Rydberg blockade on an 18-site patch of the triangular lattice, at detuning Δ = 0.5

18 atoms sit on a triangular grid of spacing 1 (dots are empty):
 .   1   2   3
   4   5   6   7
 8   9  10  11
  12  13  14  15
 .  16  17  18
A radius of 1.9 blockades 67 pairs. No such pair may be doubly excited. In units of half the Rabi frequency, H = −Σ σˣᵢ − Δk on the allowed configurations, where k counts excited atoms and Δ = 0.5. Bound the lowest energy E₀.

Bounds, including those on Hψ/ψ, ⟨k⟩ and the cliques' levels, are rounded outwards (lower ones down, upper ones up). Widths come from the printed bounds.

Keeping the blockade only inside the cliques {1}, {2,3,5,6}, {4,8,9,12}, {7,10,11,15}, {13,14,16,17}, {18} enlarges the space, which can only lower the energy. Each clique is then a superatom whose drive grows as √size, with lowest level −(0.5 + √(0.25 + 4×4))/2 > −2.266 and −(0.5 + √(0.25 + 4×1))/2 > −1.281, so E₀ ≥ −4×2.266 − 2×1.281 = −11.626.

Off-diagonal elements are ≤ 0, so E₀ ≥ min Hψ/ψ for any ψ > 0 (Barta). The N(k) configurations with k excitations leave at most F(k) atoms free to be excited. Take ψ = 0.67ᵏ. Then Hψ/ψ (last column) is lowest for an excited set that leaves the most free:
k | N | such a set | its free atoms | F | −k/0.67 − 0.5k − 0.67F ≥
0 | 1 | {} | {1…18} | 18 | −12.06
1 | 18 | {1} | {3,7,8,10…18} | 12 | −10.04
2 | 86 | {1,3} | {8,10,12…18} | 9 | −10.02
3 | 127 | {1,3,8} | {10,14…18} | 6 | −10
4 | 52 | {1,3,8,16} | {10,15,18} | 3 | −9.99
5 | 8 | {1,3,8,10,16} | {18} | 1 | −10.64
6 | 1 | {1,3,8,10,16,18} | {} | 0 | −11.96
So this ψ gives E₀ ≥ −12.06. From above, ψ = 0.55ᵏ weights the rows by N×0.3025ᵏ ≈ 1, 5.45, 7.87, 3.52, 0.435, 0.0203, 0.000766. The unrounded weights give ⟨k⟩ ≥ 1.836, so E₀ ≤ −(0.5 + 2/0.55)⟨k⟩ ≤ −7.59.

Now let ψ be any function of k. Barta gives E₀ ≥ −10.09 if every ratio r(k) = ψ(k+1)/ψ(k) has F(k)r(k) ≤ 10.09 − 0.5k − k/r(k−1). Rounding each down:
  r(0) = 10.09/18 → 0.56
  r(1) = (10.09 − 0.5 − 1/0.56)/12 → 0.65
  r(2) = (10.09 − 1 − 2/0.65)/9 → 0.668
  r(3) = (10.09 − 1.5 − 3/0.668)/6 → 0.683
  r(4) = (10.09 − 2 − 4/0.683)/3 → 0.744
  r(5) = (10.09 − 2.5 − 5/0.744)/1 → 0.869
and finally 10.09 − 3 − 6/0.869 ≈ 0.19 ≥ 0. This is a tridiagonal eigenproblem with squared off-diagonals (k+1)F(k) = 18, 24, 27, 24, 15, 6. Rayleigh's upper bound replaces F(k) by its mean (k+1)N(k+1)/N(k), giving 18, 2²×86/18 ≈ 19.1, 3²×127/86 ≈ 13.3, 4²×52/127 ≈ 6.55, 5²×8/52 ≈ 3.85, 6²×1/8 ≈ 4.50.

Or each excited atom brings its own factor:
atoms | neighbours | factor | true occupation ≈
1, 16 | 1: {2,4,5,6,9} | 0.8 | 0.44
3, 18 | 3: {2,5,6,7,11} | 0.8 | 0.37
8 | 8: {4,5,9,12,13} | 0.8 | 0.45
7, 15 | 7: {2,3,6,10,11,15} | 0.47 | 0.08
2, 17 | 2: {1,3…7,10} | 0.47 | 0.03
4, 12 | 4: {1,2,5,8,9,10,12} | 0.47 | 0.03
6, 14 | 6: {1,2,3,5,7,9,10,11,14} | 0.47 | 0.02
11 | 11: {3,5,6,7,10,13,14,15,18} | 0.47 | 0.02
5, 13 | 5: {1,2,3,4,6,8,9,10,11,13} | 0.47 | 0.01
9 | 9: {1,4,5,6,8,10,12,13,14,16} | 0.47 | 0.01
10 | 10: {2,4,5,6,7,9,11…15,17} | 0.8 | 0.23
Of the 293 configurations, none is worse than the first of these three:
  {5,7,12,14} excited, none free: −2 − 4/0.47 ≥ −10.511
  {2,9,11,17} excited, none free: −2 − 4/0.47 ≥ −10.511
  {1,3,8,10,16,18} excited, none free: −3 − 6/0.8 ≥ −10.500
So E₀ ≥ −10.511, against −12.06 with one factor.

Barta's and Rayleigh's bounds, each optimized separately, with parameters counted after symmetry and widths relative to the 5.2136 that driving provably gains below −3:
  ψ(k), from the two tridiagonal eigenvalues (6 parameters): [−10.0868, −7.6930], 46%
  a factor per excited atom (11 parameters): [−10.4771, −8.1418], 45%
  × a function of k (16 parameters): [−9.1010, −8.1741], 18%
  × a factor per free atom (27 parameters): [−8.4196, −8.2061], 4.1%
  × pair factors at distance 2 in the blockade graph (63 parameters, 0.1 s): [−8.2861, −8.2120], 1.4%
  eigenvector (all 293 configurations): [−8.2137, −8.2136]

Elsewhere ψ(k) gives [−3.56, −3.29] at Δ = −4, [−8.74, −6.83] at Δ = 0, [−15.52, −13.62] at Δ = 2 and [−120.31, −120.22] at Δ = 20. For large Δ the ends approach −6Δ − 6/Δ and −6Δ − 4.50/Δ.